Li₂He⁷⁺ as a scalene triangle: a lower bound from the local energy, built term by term

An electron moves around these fixed nuclei, with positions (x, y, z) in bohr:
  1: charge 2 at (−0.74, 0.16, 0)
  2: charge 3 at (−0.12, −0.23, 0)
  3: charge 3 at (0.35, 0.19, 0)
E is the ground-state energy. In atomic units, without the constant repulsion between the nuclei, H = −∇²/2 + V, where V is the sum over the nuclei of −(charge)/(distance from the nucleus). Write Δ for ∇².
A variational calculation with many Gaussians gives E ≈ −12.601 (computed). The task is to prove a lower bound without a basis set.

Terms that are alike share a coefficient, and are written as sums:
  Σ is over all the nuclei
  Σ_A is over nucleus 1
  Σ_B is over nucleus 2
  Σ_C is over nucleus 3
  Σ_K is over the pair (2, 3), 0.63 apart
  Σ_L is over the pair (1, 2), 0.73 apart
  Σ_M is over the pair (1, 3), 1.1 apart
  Σ_T is over the triple (1, 2, 3)
Inside a sum, a, b and d are the electron's distances from the first, second and third nucleus. So |∇a| = 1 and Δa = 2/a, and c = ∇a·∇b is the cosine of the angle between the directions to the two nuclei. Also r² = x² + y² + z².

The local energy of φ = exp(−S) is
  W = Hφ/φ = V + ΔS/2 − |∇S|²/2.
For any state ψ, integration by parts gives ⟨ψ|H − W|ψ⟩ = ∫|∇ψ − ψ∇φ/φ|²/2 ≥ 0, so E ≥ inf W (Barta's inequality). Here S must be finite inside the region. It may have cusps, but no kink across a surface, which would add a delta function to W. W is concave in the coefficients of S, so optimizing them is a convex problem with one constraint for each configuration, and only a few constraints are active. Adding a multiple of f to S changes W at the rate Δf/2 − ∇S·∇f. It can raise the best bound by at most its coefficient times the sum of these rates, weighted by the active constraints' Lagrange multipliers. Limits are for ε → 0⁺. Where W diverges, the constraint is that its leading coefficient is not negative, and the rates are those of that coefficient. The rates use the printed coefficients. Multipliers and optimized values are only computed. The multipliers add up to 1, apart from those where W diverges, and negligible ones are left out. “Proved” means that W ≥ the bound was verified for all configurations by interval arithmetic on boxes, with 1/r as a coordinate far away, and with each pole bounded through its coefficient. Proved bounds are rounded down, and the gaps and their percentages come from the bounds and E as printed.

Start with S = α Σ_A(a) + β Σ_B(a) + γ Σ_C(a), a product of orbitals on all the nuclei. W's poles at the nuclei must not be negative, so α ≥ 2, β ≥ 3 and γ ≥ 3. But far away all the ∇a are parallel, so |∇S|² tends to at least 64, and the best bound is only −32. S needs each cusp only near its own nucleus.

Each new term comes from a scan of simple ones, with additive constants sized from the variational calculation. Every candidate in turn is added, with all the coefficients roughly optimized, and one is picked by how close its bound comes to the computed E, with a penalty for a long formula. The other candidates shown are sampled afterwards, favouring those that gain, but leaving out any that beat it or nearly tie. Pairs of the candidates shown are tried too, though some may be skipped. A pair is kept only if it looks clearly better than those tried that include the term picked and have no tiny coefficient. The search also tries dropping a term that it added earlier. These tries are reported only when they are adopted.

Round 1. About 310 candidates are tried for a term δf, including these:
  f = ln(Σ_A(exp(−2.5a)) + Σ_B(exp(−2.5a)) + 0.7 Σ_C(exp(−2.5a))).
  f = Σ_L(a/(a + b)), Δf = Σ_L(2/(a(a + b)) − 2(2 + c)/(a + b)² − 2a/(b(a + b)²) + 4a(1 + c)/(a + b)³).
  f = Σ_M((a − b)²/(a + b)²), Δf = Σ_M(4(a − b)/(a(a + b)²) − 4(a − b)/(b(a + b)²) + 4(1 − c)/(a + b)² − 4(a − b)²/(a(a + b)³) − 4(a − b)²/(b(a + b)³) + 12(1 + c)(a − b)²/(a + b)⁴).
  f = Σ_C(√(0.5 + a²)), Δf = Σ_C(3/√(0.5 + a²) − a²/((0.5 + a²)√(0.5 + a²))).
  f = ln(Σ_A(exp(−4a)) + 1.5 Σ_B(exp(−4a)) + Σ_C(exp(−4a))).
  f = ln(0.5 Σ_A(exp(−3a)) + Σ_B(exp(−3a)) + Σ_C(exp(−3a))).
  f = z²/(0.05 + r²), Δf = 2/(0.05 + r²) − 14z²/(0.05 + r²)² + 8r²z²/(0.05 + r²)³.
With all the coefficients optimized again:
  f | best δ | bound
  ln(Σ_A(exp(−2.5a)) + Σ_B(exp(−2.5a)) + 0.7 Σ_C(exp(−2.5a))) | −1.5 | −13.4
  Σ_L(a/(a + b)) | no gain (meaning under about 1% of what is left to gain)
  Σ_M((a − b)²/(a + b)²) | −1.4 | −20.9
  Σ_C(√(0.5 + a²)) | −0.27 | −30.5
  ln(Σ_A(exp(−4a)) + 1.5 Σ_B(exp(−4a)) + Σ_C(exp(−4a))) | −0.61 | −13.5
  ln(0.5 Σ_A(exp(−3a)) + Σ_B(exp(−3a)) + Σ_C(exp(−3a))) | −0.98 | −13.1
  z²/(0.05 + r²) | no gain
Keep ln(0.5 Σ_A(exp(−3a)) + Σ_B(exp(−3a)) + Σ_C(exp(−3a))), so that S = α Σ_A(a) + β Σ_B(a) + γ Σ_C(a) + δ ln(0.5 Σ_A(exp(−3a)) + Σ_B(exp(−3a)) + Σ_C(exp(−3a))).
With δ = −0.98, γ = 0.55, β = 0.67 and α = 0.25, E ≥ −13.12 is proved, which leaves a gap of 0.52 to the computed E.
At the optimum, the active constraints are:
  (1) (−0.1, 0.01, 0.29), 0.38 from nucleus 2: multiplier 0.62
  (2) (−0.17, −0.41, 0), 0.19 from nucleus 2: multiplier 0.22
  (3) (0.46, 0.24, 0), 0.12 from nucleus 3: multiplier 0.1
  (4) (0.21, −0.3, 0), 0.34 from nucleus 2: multiplier 0.06

Round 2. About 290 candidates are tried for a term ηf, including these:
  f = Σ_M((a − b)²), Δf = Σ_M(12 − 4a/b − 4b/a − 4c).
  f = Σ_K(ln(a + b)), Δf = Σ_K(2/(a(a + b)) + 2/(b(a + b)) − 2(1 + c)/(a + b)²).
  f = Σ_T(ln(a² + b² + d²)).
  f = Σ_K(1/(0.2 + ab)), Δf = Σ_K(−2a/(b(0.2 + ab)²) − 2b/(a(0.2 + ab)²) − 2c/(0.2 + ab)² + 2a²/(0.2 + ab)³ + 2b²/(0.2 + ab)³ + 4abc/(0.2 + ab)³).
  f = ln(1.5 Σ_A(exp(−4a)) + Σ_B(exp(−4a)) + Σ_C(exp(−4a))).
With all the coefficients optimized again:
  f | rates at (1), (2), (3), (4) | weighted sum | best η | bound
  Σ_M((a − b)²) | 3.1, 1.9, −15, −1.1 | 0.77 | 0.012 | −13.10
  Σ_K(ln(a + b)) | −1.2, −3.2, −1.5, −0.42 | −1.6 | −0.091 | −12.99
  Σ_T(ln(a² + b² + d²)) | 2.9, −3.4, −5.9, −2.6 | 0.30 | 0.023 | −13.10
  Σ_K(1/(0.2 + ab)) | 6.4, 10, −12, 5.1 | 5.3 | 0.0078 | −13.08
  ln(1.5 Σ_A(exp(−4a)) + Σ_B(exp(−4a)) + Σ_C(exp(−4a))) | 3.6, −2.2, −13, 2.8 | 0.62 | 0.12 | −13.06
Keep Σ_K(ln(a + b)), so that S = α Σ_A(a) + β Σ_B(a) + γ Σ_C(a) + δ ln(0.5 Σ_A(exp(−3a)) + Σ_B(exp(−3a)) + Σ_C(exp(−3a))) + η Σ_K(ln(a + b)).
With η = −0.09, δ = −0.98, γ = 0.64, β = 0.79 and α = 0.26, E ≥ −13.01 is proved, which leaves a gap of 0.41.
At the optimum, the active constraints are:
  (1) (−0.41, −0.41, 0), 0.34 from nucleus 2: multiplier 0.44
  (2) (0.15, −0.17, 0), 0.28 from nucleus 2: multiplier 0.31
  (3) (−0.13, 0.04, 0.31), 0.41 from nucleus 2: multiplier 0.19
  (4) (0.41, 0.22, 0), 0.067 from nucleus 3: multiplier 0.06

Round 3. About 290 candidates are tried for a term ζf, including these:
  f = x²/(0.5 + r²)², Δf = 2/(0.5 + r²)² − 28x²/(0.5 + r²)³ + 24r²x²/(0.5 + r²)⁴.
  f = ln(Σ(exp(−4a))), for which, with m for the sum, ∇m = Σ((−4 exp(−4a))∇a), Δm = Σ((16 − 8/a) exp(−4a)) and Δf = Δm/m − |∇m|²/m².
  f = ln(Σ(exp(−6a))), for which, with m for the sum, ∇m = Σ((−6 exp(−6a))∇a), Δm = Σ((36 − 12/a) exp(−6a)) and Δf = Δm/m − |∇m|²/m².
  f = Σ_A(ln(0.05 + a²)), Δf = Σ_A(6/(0.05 + a²) − 4a²/(0.05 + a²)²).
  f = Σ_T(ln(a² + b² + d²)).
The rates are left out, because not all their weighted sums are reliable.
With all the coefficients optimized again:
  f | best ζ | bound
  x²/(0.5 + r²)² | no gain
  ln(Σ(exp(−4a))) | 0.24 | −12.90
  ln(Σ(exp(−6a))) | 0.047 | −12.95
  Σ_A(ln(0.05 + a²)) | −0.055 | −12.96
  Σ_T(ln(a² + b² + d²)) | −0.017 | −12.98
Keep ln(Σ(exp(−4a))), so that S = α Σ_A(a) + β Σ_B(a) + γ Σ_C(a) + δ ln(0.5 Σ_A(exp(−3a)) + Σ_B(exp(−3a)) + Σ_C(exp(−3a))) + η Σ_K(ln(a + b)) + ζ ln(Σ(exp(−4a))).
With ζ = 0.24, η = −0.1, δ = −1.35, γ = 0.58, β = 0.71 and α = 0.22, E ≥ −12.92 is proved, which leaves a gap of 0.32.
At the optimum, the active constraints are:
  (1) (−0.31, 0.06, 0.35), 0.49 from nucleus 2: multiplier 0.53
  (2) (−0.14, −0.48, 0), 0.25 from nucleus 2: multiplier 0.2
  (3) (0.07, −0.18, 0), 0.20 from nucleus 2: multiplier 0.14
  (4) (0.09, −0.33, 0), 0.23 from nucleus 2: multiplier 0.13
  (5) (0.35 + ε, 0.19, 0), on nucleus 3: εW → γ − 2.56δ + 1.59η − 3.66ζ − 3 (to three digits), multiplier 0.61

Round 4. About 260 candidates are tried for a term κf, including these:
  f = ln(Σ_A(exp(−3a)) + 0.5 Σ_B(exp(−3a)) + Σ_C(exp(−3a))).
  f = ln(30 Σ_A(exp(−4a)) + Σ_B(exp(−4a)) + Σ_C(exp(−4a))).
  f = ln(0.5 + r²), Δf = 6/(0.5 + r²) − 4r²/(0.5 + r²)².
  f = ln(Σ_A(exp(−3a)) + 5 Σ_B(exp(−3a)) + Σ_C(exp(−3a))).
With all the coefficients optimized again:
  f | rates at (1), (2), (3), (4), (5) | weighted sum | best κ | bound
  ln(Σ_A(exp(−3a)) + 0.5 Σ_B(exp(−3a)) + Σ_C(exp(−3a))) | 2.7, 3.4, −4.1, 0.36, −2.7 | −0.063 | no gain
  ln(30 Σ_A(exp(−4a)) + Σ_B(exp(−4a)) + Σ_C(exp(−4a))) | −4.1, 5.8, −0.41, 4.1, −2.7 | −2.2 | −0.076 | −12.862
  ln(0.5 + r²) | −0.81, −2.4, 4.4, 0.94, 0 | −0.17 | −0.077 | −12.888
  ln(Σ_A(exp(−3a)) + 5 Σ_B(exp(−3a)) + Σ_C(exp(−3a))) | 3.6, 0.92, −8.4, −2.9, −1.7 | −0.50 | −0.20 | −12.826
Keep ln(Σ_A(exp(−3a)) + 5 Σ_B(exp(−3a)) + Σ_C(exp(−3a))), so that S = α Σ_A(a) + β Σ_B(a) + γ Σ_C(a) + δ ln(0.5 Σ_A(exp(−3a)) + Σ_B(exp(−3a)) + Σ_C(exp(−3a))) + η Σ_K(ln(a + b)) + ζ ln(Σ(exp(−4a))) + κ ln(Σ_A(exp(−3a)) + 5 Σ_B(exp(−3a)) + Σ_C(exp(−3a))).
With κ = −0.2, ζ = 0.2, η = −0.1, δ = −1.155, γ = 0.607, β = 0.47 and α = 0.237, E ≥ −12.84 is proved, which leaves a gap of 0.24.
At the optimum, the active constraints are:
  (1) (−0.35, 0.06, 0.34), 0.50 from nucleus 2: multiplier 0.37
  (2) (−0.18, −0.46, 0), 0.24 from nucleus 2: multiplier 0.23
  (3) (0.1, −0.1, 0), 0.26 from nucleus 2: multiplier 0.19
  (4) (0.45, 0.08, 0), 0.15 from nucleus 3: multiplier 0.15
  (5) (−0.61, −0.3, 0), 0.48 from nucleus 1: multiplier 0.06

Round 5. About 250 candidates are tried for a term νf, including these:
  f = ln(10 Σ_A(exp(−3a)) + Σ_B(exp(−3a)) + Σ_C(exp(−3a))).
  f = ln(30 Σ_A(exp(−3a)) + Σ_B(exp(−3a)) + Σ_C(exp(−3a))).
  f = xy/√(0.5 + r²), Δf = 3r²xy/((0.5 + r²)²√(0.5 + r²)) − 7xy/((0.5 + r²)√(0.5 + r²)).
  f = Σ_M(a/(1 + b)), Δf = Σ_M(2/(a(1 + b)) − 2a/(b(1 + b)²) − 2c/(1 + b)² + 2a/(1 + b)³).
With all the coefficients optimized again:
  f | rates at (1), (2), (3), (4), (5) | weighted sum | best ν | bound
  ln(10 Σ_A(exp(−3a)) + Σ_B(exp(−3a)) + Σ_C(exp(−3a))) | −2.3, 3.3, −1.7, −2.9, −2.0 | −0.97 | −0.041 | −12.800
  ln(30 Σ_A(exp(−3a)) + Σ_B(exp(−3a)) + Σ_C(exp(−3a))) | −3.7, 3.4, −0.46, 0.85, −3.1 | −0.73 | −0.069 | −12.795
  xy/√(0.5 + r²) | 0.56, −1.5, 0.29, 0.42, −2.1 | −0.15 | no gain
  Σ_M(a/(1 + b)) | 1.2, 0.16, −1.1, −5.0, 0.89 | −0.42 | −0.17 | −12.786
Keep Σ_M(a/(1 + b)), so that S = α Σ_A(a) + β Σ_B(a) + γ Σ_C(a) + δ ln(0.5 Σ_A(exp(−3a)) + Σ_B(exp(−3a)) + Σ_C(exp(−3a))) + η Σ_K(ln(a + b)) + ζ ln(Σ(exp(−4a))) + κ ln(Σ_A(exp(−3a)) + 5 Σ_B(exp(−3a)) + Σ_C(exp(−3a))) + ν Σ_M(a/(1 + b)).
With ν = −0.17, κ = −0.22, ζ = 0.2, η = −0.14, δ = −1.09, γ = 0.64, β = 0.591 and α = 0.34, E ≥ −12.795 is proved, which leaves a gap of 0.19.
At the optimum, the active constraints are:
  (1) (−0.16, −0.46, 0), 0.23 from nucleus 2: multiplier 0.32
  (2) (−0.31, 0.18, 0.22), 0.48 from nucleus 1: multiplier 0.29
  (3) (0.59, 0.23, 0), 0.24 from nucleus 3: multiplier 0.16
  (4) (0.05, −0.03, 0), 0.26 from nucleus 2: multiplier 0.13
  (5) (0.22, 0.07, 0), 0.18 from nucleus 3: multiplier 0.1

Round 6. About 240 candidates are tried for a term τf, including these:
  f = Σ_C(a²/(0.5 + a)), Δf = Σ_C(6/(0.5 + a) − 6a/(0.5 + a)² + 2a²/(0.5 + a)³).
  f = Σ_M(ab/(a + b)), Δf = Σ_M(2a/(b(a + b)) + 2b/(a(a + b)) + 2c/(a + b) − 2a(2 + c)/(a + b)² − 2b(2 + c)/(a + b)² + 4ab(1 + c)/(a + b)³).
  f = ln(0.1 Σ_A(exp(−1.5a)) + Σ_B(exp(−1.5a)) + Σ_C(exp(−1.5a))).
  f = ln(5 Σ_A(exp(−4a)) + Σ_B(exp(−4a)) + Σ_C(exp(−4a))).
With all the coefficients optimized again:
  f | rates at (1), (2), (3), (4), (5) | weighted sum | best τ | bound
  Σ_C(a²/(0.5 + a)) | −2.01, −0.180, 0.473, 2.76, 3.11 | 0.050 | no gain
  Σ_M(ab/(a + b)) | −1.18, 0.0445, −0.565, 1.04, 2.85 | −0.035 | −0.20 | −12.780
  ln(0.1 Σ_A(exp(−1.5a)) + Σ_B(exp(−1.5a)) + Σ_C(exp(−1.5a))) | 1.0, 1.1, 1.6, −3.6, −5.1 | −0.083 | −0.90 | −12.757
  ln(5 Σ_A(exp(−4a)) + Σ_B(exp(−4a)) + Σ_C(exp(−4a))) | 3.0, −3.4, 2.7, −3.2, −9.2 | −0.93 | −0.031 | −12.770
Keep ln(0.1 Σ_A(exp(−1.5a)) + Σ_B(exp(−1.5a)) + Σ_C(exp(−1.5a))), so that S = α Σ_A(a) + β Σ_B(a) + γ Σ_C(a) + δ ln(0.5 Σ_A(exp(−3a)) + Σ_B(exp(−3a)) + Σ_C(exp(−3a))) + η Σ_K(ln(a + b)) + ζ ln(Σ(exp(−4a))) + κ ln(Σ_A(exp(−3a)) + 5 Σ_B(exp(−3a)) + Σ_C(exp(−3a))) + ν Σ_M(a/(1 + b)) + τ ln(0.1 Σ_A(exp(−1.5a)) + Σ_B(exp(−1.5a)) + Σ_C(exp(−1.5a))).
With τ = −0.9, ν = −0.2, κ = −0.22, ζ = 0.07, η = −0.14, δ = −0.624, γ = 0.39, β = 0.35 and α = 0.358, E ≥ −12.763 is proved, which leaves a gap of 0.16.

In all, S = 0.358 Σ_A(a) + 0.35 Σ_B(a) + 0.39 Σ_C(a) − 0.624 ln(0.5 Σ_A(exp(−3a)) + Σ_B(exp(−3a)) + Σ_C(exp(−3a))) − 0.14 Σ_K(ln(a + b)) + 0.07 ln(Σ(exp(−4a))) − 0.22 ln(Σ_A(exp(−3a)) + 5 Σ_B(exp(−3a)) + Σ_C(exp(−3a))) − 0.2 Σ_M(a/(1 + b)) − 0.9 ln(0.1 Σ_A(exp(−1.5a)) + Σ_B(exp(−1.5a)) + Σ_C(exp(−1.5a)))
gives E ≥ −12.763. The gap is 1.3% of the binding energy, −E.